Lower bounds from smaller clusters, for a negative biexciton with hole mass 1 and electron mass 20

Five point charges move in continuous three-dimensional space, with H = Σ pᵢ²/2mᵢ + Σᵢ<ⱼ qᵢqⱼ/rᵢⱼ and ħ = 1. Particles 1 to 5 have charges −1, −1, −1, +1, +1 and masses 20, 20, 20, 1, 1. E is the bottom of the spectrum, at zero total momentum. No exclusion principle is imposed, as if identical particles were bosons or all had different internal states. Labels such as 14 name groups of particles. Bound E by splitting H.

Bounds are rounded outwards (lower ones down, upper ones up). Gaps, and percentages of them, come from the printed numbers.

If H is split into pieces, E is at least the sum of their ground energies. An attraction −g/r with kinetic energy νk²/2, where the momentum k is conjugate to the separation, has the ground energy −g²/(2ν). An isolated pair has ν = 1/mᵢ + 1/mⱼ:
attracting pairs | g | ν | energy alone
14, 15, 24, 25, 34, 35 | 1 | 1.05 | −10/21

Drop the repulsions (12, 13, 23, 45) and divide each particle's kinetic energy equally among its attractions. Rounded down, the pairs get ν₁₄ = ν₁₅ = ν₂₄ = ν₂₅ = ν₃₄ = ν₃₅ = 0.3583, so E ≥ −½[6 × 1/0.3583] ≥ −8.3729. Tuning the shares was found to gain under 1%.

At zero total momentum p₁ can be eliminated, and any combination Σcₙpₙ with cⱼ − cᵢ = 1 (and c₁ = 0) is conjugate to the separation of i and j. A semidefinite program picks
k₁₄ = 0.23p₂ + 0.23p₃ + p₄ + 0.16p₅, ν₁₄ = 0.472
k₁₅ = 0.23p₂ + 0.23p₃ + 0.16p₄ + p₅, ν₁₅ = 0.472
k₂₄ = −0.23p₂ + 0.77p₄ − 0.07p₅, ν₂₄ = 0.472
k₂₅ = −0.23p₂ − 0.07p₄ + 0.77p₅, ν₂₅ = 0.472
k₃₄ = −0.23p₃ + 0.77p₄ − 0.07p₅, ν₃₄ = 0.472
k₃₅ = −0.23p₃ − 0.07p₄ + 0.77p₅, ν₃₅ = 0.472
To three decimals, Σνk² is 0.1p₂² + 0.1p₃² + 1.048p₄² + 1.048p₅² + 0.1p₂·p₃ + 0.1p₂·p₄ + 0.1p₂·p₅ + 0.1p₃·p₄ + 0.1p₃·p₅ + 0.099p₄·p₅, and twice the kinetic energy is 0.1p₂² + 0.1p₃² + 1.05p₄² + 1.05p₅² + 0.1p₂·p₃ + 0.1p₂·p₄ + 0.1p₂·p₅ + 0.1p₃·p₄ + 0.1p₃·p₅ + 0.1p₄·p₅. Unrounded, the latter minus the former is positive semidefinite. So E ≥ −½[6 × 1/0.472] ≥ −6.3560.

A triple can also keep part of a repulsion. Each takes a positive part of the kinetic form, which fixes its three ν (rounded here, with their shares of the isolated values; the rest of each is spent in triples that lack that pair). Its energy is at least inf (hφ)/φ for its Hamiltonian h and any φ > 0 (Barta). Here log φ is a polynomial of 255 terms in compactified distances, and Bernstein expansions verify the infimum. With optimized shares:
145 (and likewise 245, 345): potential −0.18/r₁₄ − 0.18/r₁₅ + (1/3)/r₄₅, with ν₁₄ = 0.1155 (11%), ν₁₅ = 0.1155 (11%), ν₄₅ < 0.0001. Its pair 14 alone would have −0.1403, and the triple is above −0.14054.
124 (and likewise 125, 134, 135, 234, 235): potential −0.41/r₁₄ − 0.41/r₂₄ + 0.5/r₁₂, with ν₁₄ = 0.3230 (31%), ν₂₄ = 0.3230 (31%), ν₁₂ = 0.0005 (0.50%). Its pair 14 alone would have −0.2602, and the triple is above −0.26233.
So E ≥ −3 × 0.14054 − 6 × 0.26233 ≥ −1.9956.

From above, 300 correlated Gaussians give E ≤ −1.1533, in ball arithmetic. Relative to that energy:
pieces | E ≥ | gap | seconds
pairs, equal shares | −8.3729 | 626% | –
pairs, mixed momenta | −6.3560 | 451% | 0.02
triples | −1.9956 | 73% | 50
Thus −1.9956 ≤ E ≤ −1.1533, from the row for triples. Triples close 84% of the gap that pairs leave.

The rest is uncertified. The triples' own trial energies add up to −1.9839, so up to about 1.4% of their gap comes from bounding them, and the rest from the splitting. With the repulsions dropped, the best triples would give about −6.07. In the Gaussian state the repulsion is 1.40 (12, 13, 23) and 0.505 (45), or 37% of the pairs' gap of 5.2027. Each triple's mean in that state exceeds its bound. The last column is the loss, relative to |E|, of the best splitting without that triple and its copies.
triple | mean | excess, over all copies | loss without it
145 (×3) | −0.01212 | 0.38526 | 19%
124 (×6) | −0.18617 | 0.45696 | 264%

The relaxations' optimal ⟨1/r⟩, beside the Gaussian state's:
pairs | coupling | pairs' optimum | triples' optimum | Gaussians
12, 13, 23 | +1 | dropped | 0.24 | 0.467
14, 15, 24, 25, 34, 35 | −1 | 2.12 | 0.78 | 0.702
45 | +1 | dropped | under 0.004 | 0.505